Six particles with a power-law potential: the lowest level of each permutation symmetry

Six particles of equal mass move in the three-dimensional continuum at zero total momentum, with H = Σpᵢ²/2m + Σv(rᵢⱼ) over 15 pairs and v(r) = r⁶. Units are ħ = m = 1. Functions of their positions are sorted by Young diagrams, from the symmetric [6] to the antisymmetric [1,1,1,1,1,1]. Bound the bottom E of the spectrum for each diagram. Which orderings follow?

Bounds and ranges are rounded outwards (lower ends down, upper ends up). Gaps come from the printed numbers.

Pairs. At zero total momentum H is the sum over pairs of ap² + v with a = 2/6 (Hall–Post), so an even pair is above that operator's lowest even level, and an odd pair above its lowest odd one. These are at least 1.903 and 3.713. On average, even pairs outnumber odd ones by the diagram's content, Σ(column − row).
Stars. H is also half the sum, over each choice of a central particle, of the others moving independently around it in ap² + v with a = 1/5 (Lévy-Leblond). They must fill its levels as if each column of the diagram were one kind of fermion. Let Fₙ be the sum of the lowest n states; labels such as 1p count the levels within a partial wave. A column of length n then contributes [(6 − n)Fₙ + nFₙ₋₁]/2. The lowest states are at or above 1.297 (1s), 2.531 (1p ×3) and 3.993 (1d ×5).
diagram | content | even, odd pairs | pairs: E ≥
[6] | 15 | 15, 0 | 28.54
[5,1] | 9 | 12, 3 | 33.97
[4,2] | 5 | 10, 5 | 37.59
[4,1,1] | 3 | 9, 6 | 39.40
[3,3] | 3 | 9, 6 | 39.40
[3,2,1] | 0 | 7.5, 7.5 | 42.12
[3,1,1,1] | −3 | 6, 9 | 44.83
[2,2,2] | −3 | 6, 9 | 44.83
[2,2,1,1] | −5 | 5, 10 | 46.64
[2,1,1,1,1] | −9 | 3, 12 | 50.26
[1,1,1,1,1,1] | −15 | 0, 15 | 55.69
Stars beat pairs for none of these; for [1,1,1,1,1,1] they give 3 F₅ ≥ 38.64.

Upper bounds come from one determinant for each column, a product that has exactly that symmetry because the columns fill nested sets of oscillator orbitals, the lowest being exp(−r²/2s), filled in the order x, y, z, xx, xy, xz, yy, …. With Q quanta, their internal kinetic energy is (Q + 7.5)/2s, and their potential energy is a sum of Talmi integrals Iₖ, the means of v in the densities r²ᵏ exp(−r²/2s). As v is convex in r², any tangent α + λr² lies below it, and that solvable problem bounds E from the same side (envelope theory). The gap to the best lower bound is relative to the trial state's kinetic energy.
diagram | Q | ⟨V⟩ | s | E ≤ | envelope: E ≥ | gap
[6] | 0 | 15I₀ | 0.168 | 29.79 | 21.21 | 5.6%
[5,1] | 1 | 12I₀ + 3I₁ | 0.159 | 35.60 | 25.59 | 6.1%
[4,2] | 2 | (39/4)I₀ + (9/2)I₁ + (3/4)I₂ | 0.152 | 41.65 | 30.24 | 13%
[4,1,1] | 2 | 9I₀ + 6I₁ | 0.154 | 41.20 | 30.24 | 5.8%
[3,3] | 3 | (33/4)I₀ + (9/2)I₁ + (9/4)I₂ | 0.146 | 47.92 | 35.13 | 24%
[3,2,1] | 3 | 7I₀ + 7I₁ + I₂ | 0.148 | 47.26 | 35.13 | 14%
[3,1,1,1] | 3 | 6I₀ + 9I₁ | 0.15 | 46.70 | 35.13 | 5.3%
[2,2,2] | 4 | 5I₀ + 8I₁ + 2I₂ | 0.144 | 53.17 | 40.27 | 21%
[2,2,1,1] | 4 | (17/4)I₀ + (19/2)I₁ + (5/4)I₂ | 0.145 | 52.78 | 40.27 | 15%
[2,1,1,1,1] | 5 | (23/8)I₀ + (95/8)I₁ − (19/8)I₂ + (21/8)I₃ | 0.138 | 60.47 | 45.64 | 23%
[1,1,1,1,1,1] | 7 | (29/2)I₁ − 5I₂ + (11/2)I₃ | 0.131 | 73.74 | 57.02 | 30%

What follows. The bounds order 39 of the 55 pairs of diagrams, through chains of these steps: [6] is below [5,1]; [5,1] is below [4,2], [4,1,1] and [3,3]; [4,2] and [4,1,1] are below [3,2,1], [3,1,1,1], [2,2,2] and [2,2,1,1]; [3,3], [3,2,1] and [3,1,1,1] are below [2,1,1,1,1] and [1,1,1,1,1,1]; [2,2,2] and [2,2,1,1] are below [1,1,1,1,1,1]. The step from [6] to [5,1] costs between 4.1 and 7.1.